An exciton in a spherical nanocrystal with an ionized acceptor

An electron (1) and a hole (2) have the mass ratio m₂/m₁ = 9. In excitonic units, without image forces, H = −0.45∇₁² − 0.05∇₂² + 1/r₁ − 1/r₂ − 1/r₁₂, in the continuum ball r < 1, with ψ = 0 at its wall. Enclose E, the lowest L = 0 level.

Bounds are rounded outwards (lower ones, floors and orbital energies down, and upper ones and Ritz values up). Gaps and differences come from the printed numbers.

With T₁ and T₂ the kinetic terms, 0.4T₁ + 0.02T₂ − 1/r₁₂ is hydrogen-like with 1/μ = 0.362, so it's at least −μ/2 ≥ −1.39. The rest, with 0.6T₁ and 0.98T₂, has independent particles. Their orbitals, bounded by local energies and named as in hydrogen, put floors under the first levels. The last column is an estimate from above, from the largest basis below.
level | orbitals | their energies | floor | Ritz value
1 | 1s 1s | 4.93, −5.11 | −1.57 | −0.50
2 | 1s 2s | 4.93, −1.17 | 2.37 | 3.72
3 | 1s 3s | 4.93, 0.83 | 4.37 | 5.95
4 | 2p 2p | 7.26, −1.23 | 4.64 | 7.72
5 | 2p 3p | 7.26, 0.43 | 6.30 | 9.02
Given a floor ρ under level 2, Temple's inequality is E ≥ ⟨H⟩ − variance/(ρ − ⟨H⟩) for ⟨H⟩ < ρ. Lehmann's method optimizes it, and can use any later floor that exceeds the previous level's Ritz value, as at levels 2 and 3.

Let x₁, x₂ and x₁₂ be the distances in units of the radius. Trial functions are (1 − x₁)(1 − x₂) times a polynomial Q in them.
Q = 1 has, in the unit ball, ⟨−½∇₁²⟩ = 5, ⟨−½∇₂²⟩ = 5, ⟨1/x₁⟩ = 5/2, ⟨1/x₂⟩ = 5/2 and ⟨1/x₁₂⟩ = 25/14. In H these count 0.9, 0.1, 1, −1 and −1 times. So ⟨H⟩ ≈ 4.500 + 0.500 + 2.500 − 2.500 − 1.786, and E ≤ 3.22. That is above the floor 2.37, so Temple's bound is void.
Q = −1 + x₂ has ⟨−½∇₁²⟩ = 5, ⟨−½∇₂²⟩ = 7, ⟨1/x₁⟩ = 5/2, ⟨1/x₂⟩ = 7/2 and ⟨1/x₁₂⟩ = 133/66. So ⟨H⟩ ≈ 4.500 + 0.700 + 2.500 − 3.500 − 2.015, and E ≤ 2.19. With variance 18.94, Temple subtracts 18.94/0.185: E ≥ −101, which is weaker than level 1's floor.
Q = −4 − x₁ + 12x₂ + x₁x₂ − 9x₂² has ⟨−½∇₁²⟩ = 1267/247, ⟨−½∇₂²⟩ = 4060/247, ⟨1/x₁⟩ = 567/247, ⟨1/x₂⟩ = 105/19 and ⟨1/x₁₂⟩ = 11816/5577. So ⟨H⟩ ≈ 4.617 + 1.644 + 2.296 − 5.526 − 2.119, and E ≤ 0.92. With variance 20.19, Temple subtracts 20.19/1.458: E ≥ −13.0, which is weaker than level 1's floor.

All Q up to a given degree, with gaps relative to ⟨1/r₁₂⟩ ≈ 2.39:
degree | functions | level whose floor is used | Lehmann lower | Ritz upper | relative gap | seconds, given the integrals
0 | 1 | – | no bound | 3.22 | – | 0.004
1 | 4 | 2 | −27 | 1.8 | 12 | 0.009
2 | 10 | 2 | −6.8 | 0.7 | 3.1 | 0.01
3 | 20 | 2 | −4.2 | −0.06 | 1.7 | 0.01
4 | 35 | 3 | −1.9 | −0.39 | 0.63 | 0.01
5 | 56 | 3 | −0.79 | −0.487 | 0.13 | 0.01
7 | 120 | 3 | −0.5138 | −0.50844 | 0.0022 | 0.02
9 | 220 | 3 | −0.508792 | −0.508694 | 4.1e-5 | 0.05
The first of these printed bounds to beat the floor −1.57 is at degree 5.

At degree 5, keeping only some powers of x₁₂, with the best Ritz value standing for E:
powers | functions | Lehmann | Ritz | E − Lehmann | Ritz − E
0 only | 21 | −0.98 | −0.457 | 0.47 | 0.052
0, 2, 4 | 34 | −0.97 | −0.479 | 0.46 | 0.030
0, 1 | 36 | −0.83 | −0.486 | 0.32 | 0.023

The best function's kinetic energies are 4.469 and 5.097, and the central charge contributes 2.403 and −10.08 (uncertified). As the radius varies:
radius | lower | upper
0.6 | 7.6065 | 7.6066
0.8 | 2.0467 | 2.0468
1 | −0.5088 | −0.5086
1.2 | −1.8901 | −1.8896
So E changes sign between 0.8 and 1.